Lehmann's bounds on two ¹Ag levels of Li₂H₂⁶⁺ (60° rhombus, R = 0.8 bohr)

Two electrons move in the continuum around fixed nuclei: Li(1), H(1), Li(2) and H(2) go round a rhombus of side R, whose angle at Li(1) is 60°, where R = 0.8. In atomic units Ĥ = h₁ + h₂ + 1/r₁₂, with h = −∇²/2 − 3/r_Li(1) − 1/r_H(1) − 3/r_Li(2) − 1/r_H(2). Energies omit the nuclear repulsion, 1/0.8 + 4·3/0.8 + 9/1.3856 ≈ 22.745. The point group is D2h, with Li(1) at (0.69, 0, 0), H(1) at (0, 0.40, 0), Li(2) at (−0.69, 0, 0) and H(2) at (0, −0.40, 0). In the sector ¹Ag (totally symmetric), the levels are E₀ ≤ E₁ ≤ …, with each multiplet counted once. Enclose the lowest few together.

Energy bounds are rounded outwards (lower ones and ρ down, upper ones up), and certified gaps are rounded up. The height above E₀ and its percentage come from the printed bounds.

The states of h below −1.45 are counted by the eigenvalues above 1 of its Birman–Schwinger kernel. Expanding that in 2024 Sturmians, with a bound on the rest, shows that eigenvalue number 31 is at most 0.983, so there are only 30: 8×ag + 5×b₃u + 5×b₂u + 5×b₁u + 2×b₁g + 2×b₂g + 2×b₃g + au. Gaussian orbitals |i⟩ approximate those, and 2×ag + b₁g + b₂g + b₁u more allow for correlation. Bounds on their residuals prove h ≥ Σ eᵢ|i⟩⟨i| − 1.45(1 − P), where P projects on all 35. These are the main ones used below, with their radius about the centre of charge, their mean inverse distance from each kind of centre (which shows where they sit) and their e:

orbital | √⟨r²⟩ | ⟨1/r_Li(1)⟩ | ⟨1/r_H(1)⟩ | e
1ag | 0.716 | 1.78 | 1.58 | −9.995
1b₃u | 0.846 | 2.05 | 1.22 | −8.634
2ag | 1.0 | 1.42 | 1.36 | −5.043
3ag | 1.6 | 0.81 | 0.80 | −4.024
4ag | 1.7 | 0.66 | 0.73 | −3.030
5ag | 2.3 | 0.62 | 0.60 | −2.455
6ag | 2.9 | 0.47 | 0.46 | −2.187

Without repulsion a configuration has its bare energy, the sum of its e. A state with an electron outside P is only known to lie above −9.995 − 1.45 = −11.445, a ceiling on every bound from these orbitals. Bazley's projection restores part of the repulsion: by Cauchy–Schwarz, 1/r₁₂ is at least the operator that is (Q r₁₂ Q)⁻¹ on a set Q of configurations and 0 elsewhere, so that replacement lowers every level.

Alone in Q, a configuration is lifted by 1/⟨r₁₂⟩, which is less than its true ⟨1/r₁₂⟩, while the others stay at their bare energies. The lowest few are:

sector | configuration | bare | ⟨r₁₂⟩ | bare + 1/⟨r₁₂⟩ | ⟨1/r₁₂⟩
¹Ag | (1ag)² | −9.995 − 9.995 = −19.990 | 0.9202 | −18.90 | 1.45
¹Ag | (1b₃u)² | −8.634 − 8.634 = −17.268 | 1.060 | −16.32 | 1.45
¹Ag | 1ag 2ag | −9.995 − 5.043 = −15.038 | 1.086 | −14.12 | 1.38
¹Ag | 1ag 3ag | −9.995 − 4.024 = −14.019 | 1.601 | −13.39 | 0.822
¹Ag | 1ag 4ag | −9.995 − 3.030 = −13.025 | 1.711 | −12.44 | 0.697
¹Ag | 1ag 5ag | −9.995 − 2.455 = −12.450 | 2.281 | −12.01 | 0.602
¹Ag | 1ag 6ag | −9.995 − 2.187 = −12.182 | 2.777 | −11.82 | 0.471

That projection supplies a ρ ≤ Eₙ. Take the lowest n Ritz functions ψ of K correlated Gaussians, with upper bounds λ and residuals r = (Ĥ − λ)ψ. If their matrix of (Ĥ − x)(Ĥ − ρ) has k negative eigenvalues, then at least k levels lie between x and ρ, so Eₙ₋ₖ > x. That is Lehmann's bound. Even with half its kinetic energy, h is certified to stay above −14.9. So with T the electrons' kinetic energy and any s > 0, Ĥ + c ≥ (T + s)/2 for c = 29.8 + s/2. Dividing the product by Ĥ + c gives a weighted bound, in which (ρ + c)μ takes the place of ‖r‖² when x is near λ, for a certified μ ≥ 2⟨r|(T + s)⁻¹|r⟩. For comparison, "one by one" estimates the gap from applying that to single functions from the top down, each taking as its ρ the better of the result for the level above and Bazley's bound on it.

¹Ag has 10·11/2 (ag⊗ag) + 5·6/2 (b₃u⊗b₃u) + 5·6/2 (b₂u⊗b₂u) + 6·7/2 (b₁u⊗b₁u) + 3·4/2 (b₁g⊗b₁g) + 3·4/2 (b₂g⊗b₂g) + 2·3/2 (b₃g⊗b₃g) + 1·2/2 (au⊗au) = 122 configurations. With Q made from the lowest orbitals:

orbitals | size of Q | E₀ ≥ | E₁ ≥ | E₂ ≥
1 | 1 | −18.904 | −17.268 | −15.038
2 | 2 | −18.837 | −16.185 | −15.038
3 | 3 | −18.830 | −16.183 | −15.038
4 | 4 | −18.825 | −16.182 | −15.038
6 | 9 | −18.792 | −16.113 | −13.982
9 | 13 | −18.788 | −16.089 | −13.981
13 | 22 | −18.783 | −16.088 | −13.978
30 | 91 | −18.772 | −16.065 | −13.922
32 | 103 | −18.751 | −16.055 | −13.919
35 | 122 | −18.739 | −16.029 | −13.875

Take n = 2, ρ = −13.875, s = 5 and c = 32.3. In brackets is each Ritz value's gap to its weighted lower bound, with both rounded outwards:

K | λ₀ | λ₁ | seconds
8 | −18.601 (0.481) | −15.794 (1.399) | 0.6
16 | −18.644 (0.108) | −15.851 (0.314) | 1.5
32 | −18.654 (0.020) | −15.865 (0.058) | 3.9
64 | −18.6558 (0.0025) | −15.8672 (0.0064) | 11
128 | −18.65609 (0.00022) | −15.86751 (0.00063) | 44
256 | −18.656107 (0.000028) | −15.867531 (0.000085) | 170

At K = 256, the certified gaps compare with the estimates from the matrix's diagonal alone:

level | ‖r‖²/(ρ − λ) | unweighted gap | μ(ρ + c)/(ρ − λ) | weighted gap | one by one
E₀ | 0.382/4.781107 ≈ 0.080 | 0.080 | 6.86×10⁻⁶·18.425/4.781107 ≈ 2.6×10⁻⁵ | 0.000028 | 4.0×10⁻⁵
E₁ | 0.547/1.992531 ≈ 0.27 | 0.28 | 9.00×10⁻⁶·18.425/1.992531 ≈ 8.3×10⁻⁵ | 0.000085 | 8.3×10⁻⁵

level | leading configurations (uncertified) | best enclosure | height above E₀
E₀ | (1ag)² 96% | [−18.656135, −18.656107] | —
E₁ | (1b₃u)² 92% | [−15.867616, −15.867531] | [2.788491, 2.788604] (±0.0020%)